From DQ towards DQG, one inequality at a time: nitric oxide (NO) at 1.4 Å, (7e, 6o)

The bond is stretched from 1.14 to 1.4 Å. H is the Coulomb Hamiltonian of 7 electrons in the 6 natural orbitals of a ²B₁ CASSCF/def2-TZVP solution, with 4 inner orbitals (4 a₁) kept full. This finite model is defined by its integrals in double precision, and its lower bounds say nothing about the continuum.

Orbitals (C2v labels; main atomic weights):
1 (b₁): π; O 2p 77%, N 2p 23%
2 (a₁): σ; O 2p 56%, N 2p 42%
3 (b₂): π; O 2p 63%, N 2p 37%
4 (b₁): π*; N 2p 77%, O 2p 23%
5 (b₂): π*; N 2p 62%, O 2p 36%
6 (a₁): σ*; N 2p 47%, O 2p 35%

The determinant Φ with occupations |222100⟩ and unpaired spins up lies at −129.1738 hartree. E is H's lowest doublet eigenvalue, in millihartree (mEh) from there, and −E will be called the correlation energy. Starting from the DQ lower bound, how much does each short violated inequality of type G buy?

Energy bounds are rounded outwards (lower ones down, upper ones up). The gaps and percentages that follow come from the printed numbers.

⟨H⟩ is linear in the one- and two-electron density matrices (the moments), so its minimum under conditions that every state obeys is a lower bound, here certified in interval arithmetic. The minimizing moments are called the optimum. With annihilators a, occupations n = a†a and their total N, ⟨B†B⟩ ≥ 0 for any linear combination B of monomials aa (D), a†a† (Q) or a†a (G). With S_z = S = 1/2, the sum rules are ⟨X(N↑ − 4)⟩ = ⟨X(N↓ − 3)⟩ = ⟨XS₊⟩ = 0 for X = 1 or a†a.

Full CI (54 ²B₁ functions) gives a state Ψ with the leading weights |222100⟩ 0.875, |220120⟩ 0.047, |121210⟩ 0.023, |211111⟩ 0.019, |202102⟩ 0.010, |112201⟩ 0.0089 and occupations 1.960, 1.940, 1.844, 1.038, 0.158, 0.060. Ψ proves E ≤ −172.41 and is numerically exact, so a lower bound's gap to that is its own slack. DQ gives E ≥ −899.0, a gap of 421% of the correlation energy, and DQG gives E ≥ −182.21 (5.7%, in 0.3 s). Each step below finds a few monomials that expose a violation in the last optimum, imposes the condition on all their combinations (a small block of its matrix), and minimizes again. Progress is given as a share of the way from DQ to DQG. Moments are uncertified, and those of the DQ optimum include the occupations 1.729, 1.567, 1.551, 1.195, 0.517, 0.441.

Step 1. The optimum violates G on orbitals 2 [σ], 3 [π], 5 [π*] and 6 [σ*]. Take B₁ = a†₅↓a₃↓, B₂ = a†₂↓a₆↓ and B₃ = a†₂↑a₆↑.
rounded mean of | Ψ | DQ
B₁†B₁ = n₃↓(1−n₅↓) = n₃↓ − n₃↓n₅↓ | 0.922 | 0.769
B₂†B₂ = (1−n₂↓)n₆↓ = n₆↓ − n₂↓n₆↓ | 0.027 | 0.219
B₃†B₃ = (1−n₂↑)n₆↑ = n₆↑ − n₂↑n₆↑ | 0.029 | 0.214
B₁†B₂ = a†₃↓a₅↓a†₂↓a₆↓ = −a†₂↓a†₃↓a₆↓a₅↓ | −0.053 | −0.405
B₁†B₃ = a†₃↓a₅↓a†₂↑a₆↑ = −a†₂↑a†₃↓a₆↑a₅↓ | −0.082 | −0.402
B₂†B₃ = a†₆↓a₂↓a†₂↑a₆↑ = −a†₂↑a†₆↓a₆↑a₂↓ | 0.013 | 0.000
For B = B₁ + B₂ + B₃, the last column gives ⟨B†B⟩ = 0.769 + 0.219 + 0.214 − 2×0.405 − 2×0.402 + 2×0.000 = −0.412, against 0.734 in Ψ. Then E ≥ −886.8, up by 12.2, and 1.7% of the way.

Step 2. The optimum violates G on orbitals 1 [π], 2 [σ], 3 [π], 4, 5 [π*] and 6 [σ*]. Take B₁ = a†₄↓a₁↓, B₂ = a†₃↓a₅↓ and B₃ = a†₂↑a₆↑.
rounded mean of | Ψ | after step 1
B₁†B₁ = n₁↓(1−n₄↓) = n₁↓ − n₁↓n₄↓ | 0.956 | 0.719
B₂†B₂ = (1−n₃↓)n₅↓ = n₅↓ − n₃↓n₅↓ | 0.069 | 0.256
B₃†B₃ = (1−n₂↑)n₆↑ = n₆↑ − n₂↑n₆↑ | 0.029 | 0.213
B₁†B₂ = a†₁↓a₄↓a†₃↓a₅↓ = a†₁↓a†₃↓a₅↓a₄↓ | −0.078 | −0.401
B₁†B₃ = a†₁↓a₄↓a†₂↑a₆↑ = a†₁↓a†₂↑a₆↑a₄↓ | −0.081 | −0.443
B₂†B₃ = a†₅↓a₃↓a†₂↑a₆↑ = −a†₂↑a†₅↓a₆↑a₃↓ | 0.021 | −0.045
For B = B₁ + B₂ + B₃, the last column gives ⟨B†B⟩ = 0.719 + 0.256 + 0.213 − 2×0.401 − 2×0.443 − 2×0.045 = −0.590, against 0.778 in Ψ. Then E ≥ −874.5, up by 12.3, and 3.4% of the way.

Step 3. The optimum violates G on orbitals 4, 5 [π*]. For B = a†₄↑a₅↓, B†B = (1−n₄↑)n₅↓ = n₅↓ − n₄↑n₅↓ has the rounded mean 0.000 in Ψ, but −0.103 in that optimum. Then E ≥ −874.0, up by 0.5, and 3.5% of the way.

Step 4. The optimum violates G on orbitals 2 [σ], 3 [π], 5 [π*] and 6 [σ*]. Take B₁ = a†₅↑a₃↑, B₂ = a†₃↓a₅↓ and B₃ = a†₂↓a₆↓.
rounded mean of | Ψ | after step 3
B₁†B₁ = n₃↑(1−n₅↑) = n₃↑ − n₃↑n₅↑ | 0.912 | 0.608
B₂†B₂ = (1−n₃↓)n₅↓ = n₅↓ − n₃↓n₅↓ | 0.069 | 0.260
B₃†B₃ = (1−n₂↓)n₆↓ = n₆↓ − n₂↓n₆↓ | 0.027 | 0.224
B₁†B₂ = a†₃↑a₅↑a†₃↓a₅↓ = a†₃↑a†₃↓a₅↓a₅↑ | −0.210 | −0.416
B₁†B₃ = a†₃↑a₅↑a†₂↓a₆↓ = −a†₂↓a†₃↑a₆↓a₅↑ | −0.082 | −0.343
B₂†B₃ = a†₅↓a₃↓a†₂↓a₆↓ = −a†₂↓a†₅↓a₆↓a₃↓ | 0.031 | −0.106
For B = B₁ + B₂ + B₃, the last column gives ⟨B†B⟩ = 0.608 + 0.260 + 0.224 − 2×0.416 − 2×0.343 − 2×0.106 = −0.638, against 0.486 in Ψ. Then E ≥ −868.2, up by 5.8, and 4.3% of the way.

Step 5. The optimum violates G on orbitals 4, 5 [π*]. For B = a†₅↑a₄↓, B†B = n₄↓(1−n₅↑) = n₄↓ − n₄↓n₅↑ has the mean 0.017 in Ψ, but −0.113 in that optimum. Then E ≥ −866.6, up by 1.6, and 4.5% of the way.

Step 6. The optimum violates G on orbitals 1 [π], 2 [σ], 4 [π*] and 6 [σ*]. Take B₁ = a†₆↓a₂↓, B₂ = a†₁↓a₄↓ and B₃ = a†₂↑a₆↑.
rounded mean of | Ψ | after step 5
B₁†B₁ = n₂↓(1−n₆↓) = n₂↓ − n₂↓n₆↓ | 0.969 | 0.772
B₂†B₂ = (1−n₁↓)n₄↓ = n₄↓ − n₁↓n₄↓ | 0.036 | 0.314
B₃†B₃ = (1−n₂↑)n₆↑ = n₆↑ − n₂↑n₆↑ | 0.029 | 0.228
B₁†B₂ = a†₂↓a₆↓a†₁↓a₄↓ = a†₁↓a†₂↓a₆↓a₄↓ | −0.059 | −0.350
B₁†B₃ = a†₂↓a₆↓a†₂↑a₆↑ = a†₂↑a†₂↓a₆↓a₆↑ | −0.111 | −0.403
B₂†B₃ = a†₄↓a₁↓a†₂↑a₆↑ = −a†₂↑a†₄↓a₆↑a₁↓ | 0.019 | −0.171
For B = B₁ + B₂ + B₃, the last column gives ⟨B†B⟩ = 0.772 + 0.314 + 0.228 − 2×0.350 − 2×0.403 − 2×0.171 = −0.534, against 0.732 in Ψ. Then E ≥ −849.2, up by 17.4, and 6.9% of the way.

Step 7. The optimum violates G on orbitals 4 [π*] and 6 [σ*]. For B = a†₄↑a₆↓, B†B = (1−n₄↑)n₆↓ = n₆↓ − n₄↑n₆↓ has the rounded mean 0.000 in Ψ, but −0.151 in that optimum. Then E ≥ −848.1, up by 1.1, and 7.1% of the way.

Step 8. The optimum violates G on orbitals 1 [π] and 4, 5 [π*]. Take B₁ = a†₁↑a₅↓ and B₂ = a†₄↑a₅↓.
rounded mean of | Ψ | after step 7
B₁†B₁ = (1−n₁↑)n₅↓ = n₅↓ − n₁↑n₅↓ | 0.001 | 0.095
B₂†B₂ = (1−n₄↑)n₅↓ = n₅↓ − n₄↑n₅↓ | 0.000 | 0.000
B₁†B₂ = −n₅↓a†₄↑a₁↑ | 0.000 | −0.140
In the last column B₂ has a mean square of about zero, which by Cauchy–Schwarz leaves no room for such a cross term. For B = B₁ + B₂, ⟨B†B⟩ = 0.095 + 0.000 − 2×0.140 = −0.185, against 0.001 in Ψ. Then E ≥ −847.0, up by 1.1, and 7.3% of the way.

Step 9. The optimum violates G on orbitals 3 [π] and 4, 5 [π*]. Take B₁ = a†₄↑a₃↓ and B₂ = a†₄↑a₅↓.
rounded mean of | Ψ | after step 8
B₁†B₁ = n₃↓(1−n₄↑) = n₃↓ − n₃↓n₄↑ | 0.001 | 0.276
B₂†B₂ = (1−n₄↑)n₅↓ = n₅↓ − n₄↑n₅↓ | 0.000 | 0.044
B₁†B₂ = (1 − n₄↑)a†₃↓a₅↓ | 0.000 | −0.211
In the last column the cross term's size exceeds the Cauchy–Schwarz limit √(0.276×0.044) = 0.110. For B = B₁ + B₂, ⟨B†B⟩ = 0.276 + 0.044 − 2×0.211 = −0.102, against 0.001 in Ψ. Then E ≥ −846.4, up by 0.6, and 7.3% of the way.

Step 10. The optimum violates G on orbitals 2 [σ], 3 [π], 5 [π*] and 6 [σ*]. Take B₁ = a†₆↑a₂↑, B₂ = a†₃↓a₅↓ and B₃ = a†₂↓a₆↓.
rounded mean of | Ψ | after step 9
B₁†B₁ = n₂↑(1−n₆↑) = n₂↑ − n₂↑n₆↑ | 0.967 | 0.725
B₂†B₂ = (1−n₃↓)n₅↓ = n₅↓ − n₃↓n₅↓ | 0.069 | 0.314
B₃†B₃ = (1−n₂↓)n₆↓ = n₆↓ − n₂↓n₆↓ | 0.027 | 0.227
B₁†B₂ = a†₂↑a₆↑a†₃↓a₅↓ = −a†₂↑a†₃↓a₆↑a₅↓ | −0.082 | −0.297
B₁†B₃ = a†₂↑a₆↑a†₂↓a₆↓ = a†₂↑a†₂↓a₆↓a₆↑ | −0.111 | −0.324
B₂†B₃ = a†₅↓a₃↓a†₂↓a₆↓ = −a†₂↓a†₅↓a₆↓a₃↓ | 0.031 | −0.139
For B = B₁ + B₂ + B₃, the last column gives ⟨B†B⟩ = 0.725 + 0.314 + 0.227 − 2×0.297 − 2×0.324 − 2×0.139 = −0.254, against 0.739 in Ψ. Then E ≥ −841.9, up by 4.5, and 8.0% of the way.

Some later steps, taken in the same way:
step | type | the block's lowest eigenvalue | E ≥ | of the way | gap over −E
15 | G | −0.094 | −833.2 | 9.2% | 383%
20 | G | −0.046 | −821.6 | 11% | 377%
30 | G | −0.071 | −809.6 | 12% | 370%
40 | G | −0.019 | −804.7 | 13% | 367%

At step 10, withdrawing the block of step 1, 2, 3, 4, 5, 6, 7, 8, 9 or 10 would cost 20.1, 33.7, under 0.1, 6.5, under 0.1, 16.8, 3.2, 0.9, 1.4 or 4.5 mEh. After step 40, the whole matrix still has an eigenvalue of −1.1 in G.